Magnetization steps of spins 1/2 on a truncated tetrahedron

All 12 sites have spin s = 1/2. H = Σ J Sᵢ·Sⱼ over 18 bonds:
J = 1 on the path 1–2–…–12, 1–11, 1–12, 2–4, 3–9, 5–7, 6–12, 8–10
Bound the lowest energy E(S) of each total spin. With M the total Sᶻ, which M are provably the ground state's in H − hM?

Bounds on E(S) are rounded outwards (lower ones down, upper ones up). Gaps, steps and percentages come from the printed numbers.

The polarized state has E(6) = 18×0.25 = 4.5. A magnon Σ uᵢS⁻ᵢ lowers this by ε if εuᵢ = Σⱼ J sⱼ(uᵢ − uⱼ). Here Σⱼ J sⱼ is 1.5 on every site, which leads to ε(ε − 1/2)³(ε − 3/2)²(ε − 2)³(ε − 5/2)³ = 0. The largest ε is 2.5 (3-fold). Magnons are bosons whose hard cores and SᶻSᶻ repulsion (J > 0) only raise the energy, so E(6 − k) ≥ 4.5 − 2.5k, and ε is the saturation field. A mode with this ε has u = 1 on {1,3,10} and −1 on {2,9,11}, and 0 elsewhere.

For S = 2, split H − M into solvable pieces, whose minima add up to a lower bound. S(A) sums the spins on the sites A, and a ⊗ b → c gives the sizes of two spins and of their sum. M′ is a piece's own M:
  S₁·S₂ − M′ is least at 1/2 ⊗ 1/2 → 0: −0.75 − 1×0 = −0.75; likewise S₃·S₉, S₄·S₅, S₆·S₁₂, S₇·S₈ and S₁₀·S₁₁
  0.5 S(1,11,12)² is least at spin 1/2: 0.5×0.75 = 0.375; likewise S(2,3,4)², S(5,6,7)² and S(8,9,10)²
The pieces' fields total 1 on every site. Subtract the squares' s(s+1) terms, 4.5. The sum is −6×0.75 + 4×0.375 − 4.5 = −7.5, so at M = S, E(S) ≥ −7.5 + S.

A moment bound minimizes ⟨H⟩ requiring only ⟨O†O⟩ ≥ 0 for spin polynomials O of a given degree (at degree 3, scalars and vectors on connected sites), and that S² acts as S(S+1) in the moments used. From degree 2 it also uses two facts about a sector's lowest state: ⟨[H, Sᵢ·Sⱼ×Sₖ]⟩ = 0, and ⟨[O, [H, O]]⟩ ≥ 0 for O = Σ c Sᵢ·Sⱼ. At S = 2 the sizes are 5 (<0.1 s), 82 (<0.1 s) and 220 (0.2 s) moments. Certified bounds on E(S), with the pieces retuned for each S:
S | multiplets | magnons ≥ | pieces ≥ | degree 1 ≥ | degree 2 ≥ | degree 3 ≥ | trial ≤
5 | 11 | 2.000 | 2.000 | −2.751 | 1.875 | 1.995 | 2.000
4 | 54 | −0.500 | −0.500 | −4.834 | −0.646 | −0.474 | −0.386
3 | 154 | −3.000 | −3.000 | −6.501 | −2.786 | −2.627 | −2.430
2 | 275 | −5.500 | −5.500 | −7.751 | −4.357 | −4.246 | −4.026
1 | 297 | −8.000 | −6.500 | −8.584 | −5.308 | −5.183 | −5.013
0 | 132 | −10.500 | −7.500 | −9.001 | −5.739 | −5.706 | −5.700

Relative to the spectrum's width, about 4.5 + 5.7 = 10.2, the worst gaps to the trial energies are 47% for magnons (at S = 0), 18% for pieces (at S = 0), 47% for degree 1 (at S = 5), 3.5% for degree 2 (at S = 3) and 2.2% for degree 3 (at S = 2).

M = S is lowest wherever its trial energy − hS is below the lower bound − hS′ of every other spin S′. That proves these steps below saturation:
  M = 0 between h = 0 and −5.183 + 5.7 = 0.517
  M = 1 between h = −5.013 + 5.706 = 0.693 and −4.246 + 5.013 = 0.767
  M = 2 between h = −4.026 + 5.183 = 1.157 and −2.627 + 4.026 = 1.399
  M = 3 between h = −2.43 + 4.246 = 1.816 and −0.474 + 2.43 = 1.956
  M = 4 between h = −0.386 + 2.627 = 2.241 and 2 + 0.386 = 2.386
  M = 5 between h = 2 + 0.474 = 2.474 and 4.5 − 2 = 2.5
The widest of these, at M = 0, spans 21% of the saturation field.